Temple and Schur bounds for Cu₅ as an open chain of 5

All 5 sites are Cu²⁺ (s = 1/2). H = Σ J Sᵢ·Sⱼ over 4 bonds (model values, cm⁻¹):
J = 30 on 1–2
J = 25 on 2–3, 3–4, 4–5
Bound E(S), the lowest energy of total spin S, and find the ground state's spin.

Bounds are rounded outwards (lower ones down, upper ones up), and the squared elements w and the terms of Schur's sum are rounded up. Errors and differences come from the printed numbers.

With S(…) summing spins, H is H₀ = 30 S₁·S₂ + 25 S(3,5)·S₄ plus V = 25 S₂·S₃. If S(1,2), S(3,5) and S(3,4,5) have spins a, b and c, H₀ has Kambe's levels ε = 15 a(a+1) − 12.5 b(b+1) + 12.5 c(c+1) − 31.875. Also 25 S₂·S₃ ≥ −25×(1/2)×(1/2 + 1) = −18.75.

By Weyl, a sector's nth level is at least its nth ε − 18.75; ρ is this bound for n = 2. Its first Kambe state has ⟨H⟩ = η ≥ E, where each bond of V adds J × projection factors × the dot product of the groups it joins. V's squared elements w to other states follow from 6j symbols, and only nonzero ones are listed. Temple gives E ≥ η − Σw/(ρ − η) if η < ρ. The Schur complement gives E ≥ L if L < ρ and Σ w/(ε − 18.75 − L) ≤ η − L.

S = 1/2, 5 multiplets: (a, b, c) = (0, 1, 1/2) at ε = −47.5, (0, 0, 1/2) at −22.5, (1, 1, 1/2) at −17.5, (1, 0, 1/2) at 7.5, …
  η = −47.5 + 0 = −47.5, and ρ = −41.25.
  To (1, 1, 1/2) at −17.5: w = 25²×1/12 < 52.09
  To (1, 0, 1/2) at 7.5: w = 25²×1/16 < 39.07
  To (1, 1, 3/2) at 20: w = 25²×1/24 < 26.05
  Temple: E ≥ −47.5 − 117.21/6.25 ≥ −66.26.
  Schur: L = −52.21 works, as 52.09/15.96 + 39.07/40.96 + 26.05/53.46 ≤ 3.264 + 0.954 + 0.488 = 4.706 ≤ 4.71.

S = 3/2, 4 multiplets: (a, b, c) = (1, 1, 1/2) at ε = −17.5, (0, 1, 3/2) at −10, (1, 0, 1/2) at 7.5, (1, 1, 3/2) at 20.
  η = −17.5 + 25×(1/2)×(2/3)×(1/2) = −40/3, between −13.334 and −13.333, and ρ = −28.75.
  To (0, 1, 3/2) at −10: w = 25²×1/48 < 13.03
  To (1, 0, 1/2) at 7.5: w = 25²×1/48 < 13.03
  To (1, 1, 3/2) at 20: w = 25²×5/144 < 21.71
  Temple fails, as η ≥ ρ.
  Schur: L = −29.63 works, as 13.03/0.88 + 13.03/18.38 + 21.71/30.88 ≤ 14.807 + 0.709 + 0.704 = 16.22 ≤ 16.296.

Diagonalization certifies −51.228 ≤ E(1/2) ≤ −51.227. Errors from that upper end, relative to η − E ≈ −47.5 + 51.227 = 3.727, with Schur and Ritz keeping the lowest Kambe states exactly:
  Weyl: ≥ −66.25 (403%)
  Temple: ≥ −66.26 (403%)
  1 state: ≥ −52.21 (26%), ≤ −47.5 (100%)
  2 states: ≥ −52.33 (30%), ≤ −47.50 (100%)
  3 states: ≥ −51.69 (12%), ≤ −49.81 (38%)
  4 states: ≥ −51.274 (1.3%), ≤ −50.95 (7.4%)
Schur's bound holds at every size, but need not rise with it.
With the true second level, about −31.29, in place of ρ, Temple's formula would give −47.5 − 117.21/16.21 ≈ −54.73, an error of 94%.

For other spins Weyl gives E(5/2) ≥ 1.25 from (1, 1, 3/2). So S = 1/2 is lowest, by between −29.63 + 51.227 = 21.597 and −13.333 + 51.228 = 37.895 cm⁻¹.